Hydrogen in a spherical cavity with a harmonic potential: hypervirial bounds

In atomic units, H = −½∇² − 1/r + 0.00125r² acts in the 3D continuum region r < 8, with ψ = 0 at r = 8. Use moments of the density to locate E, the lowest level with ℓ = 1, and its force on the wall at r = R = 8, meaning −∂E/∂R at fixed potential. Levels are counted within that sector.

Bounds, including intermediate ones, are rounded outwards (lower ones down, upper ones up). Gaps come from the printed numbers.

With r = 8x and e = 128E, u = r × (radial function) obeys −u″ + Qu = eu, where Q = 2/x² − 16/x + (256/25)x². Let ∫u² dx = 1 and w = u′(1)². For g(0) = 0, the commutator with g∂ + ∂g gives ⟨Dg⟩ = g(1)w, where Dg = ½g‴ + 2(e − Q)g′ − Q′g. So
  g = x: w = 2e + 16⟨1/x⟩ − (1024/25)⟨x²⟩
  g = x²: w = 4e⟨x⟩ − 4⟨1/x⟩ + 48 − (1536/25)⟨x³⟩
  g = x³: w = 6e⟨x²⟩ − 5 + 80⟨x⟩ − (2048/25)⟨x⁴⟩
  g = x⁴: w = 8e⟨x³⟩ + 112⟨x²⟩ − (512/5)⟨x⁵⟩
  g = x⁵: w = 10e⟨x⁴⟩ + 14⟨x²⟩ + 144⟨x³⟩ − (3072/25)⟨x⁶⟩
  g = x⁶: w = 12e⟨x⁵⟩ + 40⟨x³⟩ + 176⟨x⁴⟩ − (3584/25)⟨x⁷⟩
  g = x⁷: w = 14e⟨x⁶⟩ + 81⟨x⁴⟩ + 208⟨x⁵⟩ − (4096/25)⟨x⁸⟩
  g = x⁸: w = 16e⟨x⁷⟩ + 140⟨x⁵⟩ + 240⟨x⁶⟩ − (4608/25)⟨x⁹⟩
If Dg > 0 inside and g(1) ≤ 0, the two sides have opposite signs, so no level has that e. Dg is linear in e, so checking two energies excludes all between. The windows below are placed knowing the levels, from local-energy bounds.

The term 0.00125r² is at least 0. Removing the wall at r = 8 lowers every level, to the Coulomb level n = 1 + 1 = 2, so E ≥ −1²/(2·2²) = −0.1250. The search therefore starts at e = −16.

g = 2x + 7x² − 181x³ + 677x⁴ − 1157x⁵ + 1056x⁶ − 504x⁷ + 100x⁸ has g(1) = 0 and
  x·Dg = e(4x + 28x² − 1086x³ + 5416x⁴ − 11570x⁵ + 12672x⁶ − 7056x⁷ + 1600x⁸) + 4 + 1241x − 14480x² + (1488602/25)x³ − (3119952/25)x⁴ + (3996488/25)x⁵ − (800784/5)x⁶ + (4154304/25)x⁷ − (3784704/25)x⁸ + (2064384/25)x⁹ − 18432x¹⁰.
At e = −16 that is 4 + 1177x − 14928x² + (1923002/25)x³ − (5286352/25)x⁴ + (8624488/25)x⁵ − (1814544/5)x⁶ + (6976704/25)x⁷ − (4424704/25)x⁸ + (2064384/25)x⁹ − 18432x¹⁰, which stays above 0.26 on 0 < x < 1, coming closest near x = 0.60.
At e = −15 that is 4 + 1181x − 14900x² + (1895852/25)x³ − (5150952/25)x⁴ + (8335238/25)x⁵ − (1751184/5)x⁶ + (6800304/25)x⁷ − (4384704/25)x⁸ + (2064384/25)x⁹ − 18432x¹⁰, which stays above 0.17 on 0 < x < 1, coming closest near x = 0.32.
This excludes −16 ≤ e ≤ −15.

g = x + 4x² − 312x³ + 1767x⁴ − 4057x⁵ + 4637x⁶ − 2644x⁷ + 604x⁸ has g(1) = 0 and
  x·Dg = e(2x + 16x² − 1872x³ + 14136x⁴ − 40570x⁵ + 55644x⁶ − 37016x⁷ + 9664x⁸) + 1752x − 24960x² + (3526626/25)x³ − (9974344/25)x⁴ + (15687676/25)x⁵ − (3231664/5)x⁶ + (16087104/25)x⁷ − (16619008/25)x⁸ + (10829824/25)x⁹ − (2783232/25)x¹⁰.
At e = −2 that is 1748x − 24992x² + (3620226/25)x³ − (10681144/25)x⁴ + (17716176/25)x⁵ − (3788104/5)x⁶ + (17937904/25)x⁷ − (17102208/25)x⁸ + (10829824/25)x⁹ − (2783232/25)x¹⁰, which stays above 0.86x on 0 < x < 1, coming closest near x = 0.54.
At e = 5 that is 1762x − 24880x² + (3292626/25)x³ − (8207344/25)x⁴ + (10616426/25)x⁵ − (1840564/5)x⁶ + (11460104/25)x⁷ − (15411008/25)x⁸ + (10829824/25)x⁹ − (2783232/25)x¹⁰, which stays above 4.8x on 0 < x < 1, coming closest near x = 0.78.
This excludes −2 ≤ e ≤ 5.

Local-energy bounds show that the lowest level is the only one between e = −15 and −2, with the next Δ ≈ 34.6 higher. For each degree of g, linear programs extend chains of excluded windows inwards from those two values until the steps become small, each aimed part of the way to the known level and checked exactly. On what is left, any g with g(1) = 1 puts w between the extremes of Dg.
degree | new windows | e ≥ | e ≤ | gap/Δ | w ≥ | w ≤ | seconds
4 | 0 | −15 | −2 | 0.38 | 0 | 23 | 0.06
6 | 0 | −15 | −2 | 0.38 | 2 | 23 | 0.08
8 | 7 | −14.9 | −7.9 | 0.20 | 5.4 | 12.9 | 0.2
10 | 11 | −11.00 | −10.59 | 0.012 | 9.19 | 9.64 | 0.4
12 | 14 | −10.847 | −10.787 | 0.0017 | 9.356 | 9.422 | 0.6
14 | 22 | −10.832 | −10.815 | 4.9e-4 | 9.373 | 9.391 | 1
16 | 11 | −10.830 | −10.819 | 3.2e-4 | 9.375 | 9.387 | 0.8
The best of these give −0.084610 ≤ E ≤ −0.084523, and the force w/(2R³) = w/1024 lies between 0.009155 and 0.009167.

The eigenfunction has e ≈ −10.827, ⟨1/x⟩ ≈ 2.554, ⟨x⟩ ≈ 0.4611 and ⟨x²⟩ ≈ 0.2401 (uncertified), so the first relation reads w ≈ −21.654 + 40.864 − 9.834 ≈ 9.38.